Ground state of 10 particles with the Yukawa repulsion exp(−3r)/r in a 2D harmonic trap

10 identical classical particles move in 2 dimensions, each with the energy U = ρ²/2 at distance ρ from the centre. Each of the 45 pairs adds v = exp(−3r)/r, with r the straight-line distance. Enclose the lowest energy E₀ over all configurations.

Bounds are rounded outwards (lower ones down, upper ones up). Gaps come from the printed bounds.

The tangent in r² at r = 1.14 gives v ≥ 0.092111 − 0.048797r² (rounded outwards). As Σ_pairs r² ≤ 10 Σρ², each particle is left with U − 0.48797ρ² ≥ 0, and E₀ ≥ 4.14. A regular 10-gon at ρ = 0.97 has the distances 0.599, 1.14, 1.569, 1.845, 1.94. Unrounded, they give v = 0.276, 0.0287, 0.00575, 0.00214, 0.00153, with U = 0.4705, so E₀ ≤ 7.84.

The best of 600 numerical descents (one mirror line), with its particles grouped by ρ, and with distances and energies from the unrounded positions:
particles | ρ | azimuths φ (°) | nearest r | ΣU | Σv within
3 | 0.41 to 0.42 | 60 180 300 | 0.717 | 0.258 | 0.484
7 | 0.97 to 1.12 | 0 50 104 152 208 256 310 | 0.72 to 0.85 | 3.892 | 0.534
Pairs between rows add 1.338. The total, verified and rounded up, gives E₀ ≤ 6.506.

Let K(x, x′) = Σ_m K_m(ρ, ρ′) cos m(φ − φ′). If each K_m is a positive semidefinite form in a few functions of ρ, then Σ_ij K, with i = j included, is a sum of squares. Subtracting it and sharing the one-body terms among the pairs gives E₀ ≥ 45 min [v − 2K(x, x′) + W(x) + W(x′)] with W = [U − K(x, x)]/9. With functions adapted to the trial configuration above, a semidefinite program picks K at sampled positions, and the minimum is then bounded rigorously on small cells, and far out by the growth of U. Its dual, the relaxed optimum, is a pair distribution that no configuration need have. The table gives its (uncertified) particle count and mean ρ in zones cut midway between the rows above. Gaps are relative to 10a|v′(a)| = 4.99, with a = 0.724 the median nearest distance.
functions for m = 0, 1, … | relaxed optimum | lower bound | gap | seconds
3 1 1 | 5.77 at 0.49, 4.23 at 1.03 | 4.71 | 36% | 6.4
3 2 1 1 1 | 5.09 at 0.64, 4.91 at 0.94 | 5.524 | 20% | 7.1
5 3 2 2 2 1 1 | 2.72 at 0.4, 7.28 at 1.01 | 6.350 | 3.1% | 7.4
6 4 4 3 3 3 2 2 1 1 1 | 2.62 at 0.39, 7.38 at 1.03 | 6.473 | 0.66% | 9.8
8 6 6 5 5 4 4 3 3 3 2 2 2 1 1 | 2.61 at 0.39, 7.39 at 1.03 | 6.489 | 0.34% | 13

A harmonic costs nothing on a thin ring where its own sum vanishes. On the trial's largest row, the unrounded angles give Σ_ij cos m(φ − φ′) = 0.0006, 0.0001, 0.12, 0.2, 0.001, 0.01, 47.71, 0.06, 0.001, 1.33, 1.37, 0.01, 0.03, 44 for m = 1 to 14. Of the best kernel's gap of 0.017 (with shares from unrounded values), 38% is the trial's Σ_ij K, led by m = 4 (13%), m = 0 (11%), m = 3 (5%) and m = 10 (3%). Passing from sampled positions to whole cells loses 10%, and the rest is pairs above the minimum.

The number n of particles with ρ < 0.6875 is 3 in the trial and 2.61 in the best kernel's relaxed optimum. Once n is fixed, pairs with two, one or no particles there can have separate minima. For n = 3 a new kernel gives 3 × 0.14898 + 21 × 0.144823 + 21 × 0.142793 ≥ 6.486. One more kernel is made for n = 0 to 2 together and one for n = 4 to 10 together (43 s in all), and each n takes the best bound from any kernel, the earlier ones included:
n | E, at least
0 | 6.589
1 | 6.547
2 | 6.497
3 | 6.489
4 | 6.531
5 | 6.596
6 to 10 | 6.659
Bounds above 6.506 rule out all but n = 2 and 3 for a ground state. In all, 6.489 ≤ E₀ ≤ 6.506, a gap of 0.34% against the tangent's 47%.